An expectation value from energy bounds for a linear rotor in an axial field

(a) A linear rotor has H = L² + V with V = 6 cos²θ − 2 cos⁴θ, in units of its rotational constant. E₀ is its lowest energy. Enclose ⟨cos²θ⟩₀, the average in the eigenstate of energy E₀.
(b) As in (a), with V = 6 cos²θ − 6 cos⁴θ.

Bounds are rounded outwards (lower ones down, upper ones up). Gaps and percentages come from the rounded numbers as printed.

(a) The ground state has no node, so work among functions of θ alone. Here ∇²ψ = ψ″ + ψ′ cot θ, with weight sin θ. With c = cos θ ∈ [−1, 1], V = 6c² − 2c⁴.

If H + λO ≥ e, then E₀ + λ⟨O⟩₀ ≥ e. With an upper bound on E₀, each sign of λ bounds ⟨O⟩₀ from one side. Here O = c². Take ψ = 1 − 2c²/3 + c⁴/6, so that ψ′ = (4c/3 − 2c³/3) sin θ. Averaging over the normalized measure, ⟨cⁿ⁺²⟩/⟨cⁿ⟩ = (n + 1)/(n + 3) and odd moments vanish, so ⟨c²⟩ = 1/3, ⟨c⁴⟩ = 1/5, ⟨c⁶⟩ = 1/7, ⟨c⁸⟩ = 1/9, ⟨c¹⁰⟩ = 1/11 and ⟨c¹²⟩ = 1/13. Then
  norm = ⟨c⁸/36 − 2c⁶/9 + 7c⁴/9 − 4c²/3 + 1⟩ = 1/324 − 2/63 + 7/45 − 4/9 + 1 = 7739/11340
  kinetic = ⟨−4c⁸/9 + 20c⁶/9 − 32c⁴/9 + 16c²/9⟩ = −4/81 + 20/63 − 32/45 + 16/27 = 424/2835
  potential = ⟨−c¹²/18 + 11c¹⁰/18 − 26c⁸/9 + 22c⁶/3 − 10c⁴ + 6c²⟩ = −1/234 + 1/18 − 26/81 + 22/21 − 2 + 2 = 5734/7371
and E₀ ≤ (424/2835 + 5734/7371)/(7739/11340) < 1.3591. That decimal is used below.

For real W(θ), integrating ‖ψ′ + Wψ‖² by parts gives H = A†A + U, with A = d/dθ + W and U = V + div W − W², where div W = W′ + W cot θ. As A†A ≥ 0, H ≥ inf U, and a number lies under U if the difference can be written with no negative term.

With λ = 1/3, V becomes 19c²/3 − 2c⁴. For W = −(43c/30) sin θ,
  div W = 43/30 − 43c²/10 and W² = 1849c²/900 − 1849c⁴/900
  U = 49c⁴/900 − 19c²/900 + 43/30
  U − 1431/1000 = 49c⁴/900 − 19c²/900 + 7/3000 = (49/900)(c² − 19/98)² + 253/882000 ≥ 0
so H + (1/3)O ≥ 1431/1000 = 1.431. Hence ⟨O⟩₀ ≥ (1431/1000 − 1.3591)/(1/3) = 2157/10000 > 0.215.

With λ = −1, V becomes 5c² − 2c⁴. For W = (9c³/50 − 28c/25) sin θ,
  div W = 9c⁴/10 − 39c²/10 + 28/25 and W² = −81c⁸/2500 + 1089c⁶/2500 − 1036c⁴/625 + 784c²/625
  U = 81c⁸/2500 − 1089c⁶/2500 + 697c⁴/1250 − 193c²/1250 + 28/25
  U − 553/500 = (c² − 1/6)²[(1 − c²)(981/2500 − 81c²/2500) + 63/3125] + (127/50000)(1 − c²)² ≥ 0
so H − O ≥ 553/500 = 1.106. Hence ⟨O⟩₀ ≤ (553/500 − 1.3591)/(−1) = 2531/10000 < 0.254.

So 0.215 ≤ ⟨cos²θ⟩₀ ≤ 0.254, a gap of 16% of the observable's standard deviation (0.251). Numerically (uncertified) ⟨cos²θ⟩₀ ≈ 0.2307. On the same scale the lower bound misses it by 6.3%, and the upper by 9.3%.

(b) With c = cos θ ∈ [−1, 1], V = 6c² − 6c⁴.

Take ψ = 1 − 2c²/5 + 3c⁴/10, so that ψ′ = (4c/5 − 6c³/5) sin θ. Averaging over the normalized measure, ⟨cⁿ⁺²⟩/⟨cⁿ⟩ = (n + 1)/(n + 3) and odd moments vanish, so ⟨c²⟩ = 1/3, ⟨c⁴⟩ = 1/5, ⟨c⁶⟩ = 1/7, ⟨c⁸⟩ = 1/9, ⟨c¹⁰⟩ = 1/11 and ⟨c¹²⟩ = 1/13. Then
  norm = ⟨9c⁸/100 − 6c⁶/25 + 19c⁴/25 − 4c²/5 + 1⟩ = 1/100 − 6/175 + 19/125 − 4/15 + 1 = 9041/10500
  kinetic = ⟨−36c⁸/25 + 84c⁶/25 − 64c⁴/25 + 16c²/25⟩ = −4/25 + 12/25 − 64/125 + 16/75 = 8/375
  potential = ⟨−27c¹²/50 + 99c¹⁰/50 − 6c⁸ + 234c⁶/25 − 54c⁴/5 + 6c²⟩ = −27/650 + 9/50 − 2/3 + 234/175 − 54/25 + 2 = 4429/6825
and E₀ ≤ (8/375 + 4429/6825)/(9041/10500) < 0.7785. That decimal is used below.

With λ = 2, V becomes 8c² − 6c⁴. For W = (24c³/25 − 33c/25) sin θ,
  div W = 24c⁴/5 − 171c²/25 + 33/25 and W² = −576c⁸/625 + 432c⁶/125 − 2673c⁴/625 + 1089c²/625
  U = 576c⁸/625 − 432c⁶/125 + 1923c⁴/625 − 364c²/625 + 33/25
  U − 32/25 = (1 − c²)[(c² − 1/8)²(288/125 − 576c²/625) + 6c²/125 + 1/250] ≥ 0
so H + 2O ≥ 32/25 = 1.28. Hence ⟨O⟩₀ ≥ (32/25 − 0.7785)/2 = 1003/4000 > 0.250.

With λ = −1, V becomes 5c² − 6c⁴. For W = (37c³/30 − 7c/15) sin θ,
  div W = 37c⁴/6 − 51c²/10 + 7/15 and W² = −1369c⁸/900 + 481c⁶/180 − 308c⁴/225 + 49c²/225
  U = 1369c⁸/900 − 481c⁶/180 + 691c⁴/450 − 143c²/450 + 7/15
  U − 427/960 = (c² − 1/6)²[(1369/900)(c² − 79/111)² + 7/6480] + (43/97200)(1 − c²) ≥ 0
so H − O ≥ 427/960 > 0.444. Hence ⟨O⟩₀ ≤ (427/960 − 0.7785)/(−1) = 8009/24000 < 0.334.

So 0.250 ≤ ⟨cos²θ⟩₀ ≤ 0.334, a gap of 28% of the observable's standard deviation (0.295). Numerically (uncertified) ⟨cos²θ⟩₀ ≈ 0.3071. On the same scale the lower bound misses it by 19%, and the upper by 9.1%.